Zero-point energy of ³⁹K¹⁶O from local energies

The ²Π state of ³⁹K¹⁶O, not rotating and with electron spin ignored, is modelled in cm⁻¹ on the whole line by

H = −2.141 d²/dx² + V, V = 17720y² − 900y³ + 1100y⁴, y = 1 − e⁻ˣ < 1.

Here x = 1.2(r − 2.365) for a bond length r in Å, and the reduced mass 11.34 u gives the kinetic coefficient K = 2.141. V was fitted to CCSD(T)/def2-TZVPP energies from 2.05 to 2.87 Å (rms error 3 cm⁻¹ about its unrounded minimum) and made to keep a single well outside that range; the rounded numbers define H.

Enclose the lowest eigenvalue E₀, and test the spectroscopic formulas for ³⁹K¹⁶O against it. All claims are about this model, not about experiment.

Bounds, including any figure marked "at least", are rounded outwards (lower ones down, upper ones up). Slacks and percentages come from the printed numbers.

Expanding, V = 17720(x² − 1.051x³ + 0.7216x⁴ + …). Perturbation theory then gives levels Y₀₀ + ωₑ(v + ½) − ωₑxₑ(v + ½)², with ωₑ = 2√(2.141·17720) = 389.556260, ωₑxₑ = 2.115108 and Dunham's constant Y₀₀ = 0.062224.

A Morse curve D(y − η)² has levels (2v + 1)√(KD)(1 − η) − K(v + ½)². With D = 17543 and η = 9×10⁻⁵, V minus that curve is about −0.0001421 + 3.158y + 177y² − 900y³ + 1100y⁴, which is at least −0.014 (lowest at y = −0.008). So

E₀ ≥ √(2.141·17543)·0.99991 − 2.141/4 − 0.014 ≥ 193.23.

For A = d/dx + W(y), H = K A†A + U with U = V − KW² + K(1 − y)dW/dy, so E₀ ≥ min U. A linear W repeats the Morse comparison. A term wy² in W would cancel the −900y³ at w ≈ −2.31, and keeps U bounded below for |w| < √(1100/2.141) = 22.7. Take

W = −0.52534 + 91.02y − 2.3y²,
U ≈ 194.2829 + 0.02761y − 12.74y² − 3.58y³ + 1089y⁴.

U has minima 194.2451 at y = −0.076 and 194.2462 at y = 0.077, so E₀ ≥ 194.245. That removes 94% of the Morse bound's slack. It is still 0.066 under the best upper bound below, 194.3110279. In an uncertified grid solution the discarded K⟨A†A⟩ accounts for 5.8×10⁻⁵ cm⁻¹, and the rest is the mean of U above the bound.

From above, take φ = exp(−90.46x − 91e⁻ˣ). Integrating by parts, 182⟨yⁿ⁺¹⟩ = (1.08 − n)⟨yⁿ⟩ + n⟨yⁿ⁻¹⟩, so ⟨y⟩ = 0.005934, ⟨y²⟩ = 0.0054971139, ⟨y³⟩ = 3.7422×10⁻⁵ and ⟨y⁴⟩ = 9.0217×10⁻⁵. The kinetic energy is 2.141·90.46/2, and

E₀ ≤ ⟨H⟩ ≈ 96.837430 + 97.408858 − 0.033680 + 0.099239, at most 194.31185.

The local energy Hφ/φ ≈ 194.207 + 15.59y − 9.621y² − 900y³ + 1100y⁴ has variance σ² = 1.0175. Also V ≥ 17550(y − 0.0002)² − 1, which puts E₁ above 575.5. Temple's inequality, E₀ ≥ ⟨H⟩ − σ²/(E₁ − ⟨H⟩), then lowers ⟨H⟩ by 1.0175/(575.5 − 194.31185) ≈ 0.002669, to E₀ ≥ 194.30917.

Now multiply φ by a polynomial F(y). Any positive ψ gives Barta's bound E₀ ≥ min Hψ/ψ, which is the factorization with W = −ψ′/ψ; a linear program chooses F for it. Temple's bound uses the F of lowest energy (Ritz's). Each slack is the distance below 194.3110279, relative to the anharmonic shift |E₀ − ωₑ/2| = 0.467.

degree ≤ | Barta | slack | Temple | slack | Ritz (upper) | time
0 | 148.15 | 9880% | 194.30917 | 0.40% | 194.31185 | 200 ms
2 | 192.11 | 471% | 194.3095 | 0.33% | 194.31172 | 400 ms
4 | 194.266 | 9.6% | 194.3110275 | 8.6×10⁻⁵% | 194.3110279 | 500 ms
6 | 194.31092 | 0.023% | 194.3110278 | 2.1×10⁻⁵% | 194.3110279 | 800 ms
8 | 194.311016 | 0.0025% | 194.3110278 | 2.1×10⁻⁵% | 194.3110279 | 1.3 s

Barta's certificate for degree ≤ 4 is F = 1 − 0.0147y − 0.018y² + 0.758y³ + 0.34y⁴. Its local energy dips to 194.2667 at y = −0.072 and 194.2664 at y = 0.071, while φ has an rms width of 0.074 in y. Sturm's theorem shows that neither F nor (H − 194.266)(Fφ)/φ has a root with y ≤ 1.

Barta's bound passes Temple's for φ alone at degree 6. For ³⁹K¹⁶O the best enclosure is 194.3110278 ≤ E₀ ≤ 194.3110279 cm⁻¹. Hence ωₑ/2 = 194.778 is too high by at least 0.46, ωₑ/2 − ωₑxₑ/4 = 194.2494 is too low by at least 0.061 and ωₑ/2 − ωₑxₑ/4 + Y₀₀ = 194.311577 is too high by at least 0.00054.

Gaps and ratios use the printed bounds unless stated. Intermediate decimals and uncertified values are each rounded from full precision. The final lower bound is the table's at degree 6, and the worked certificates are lower rungs.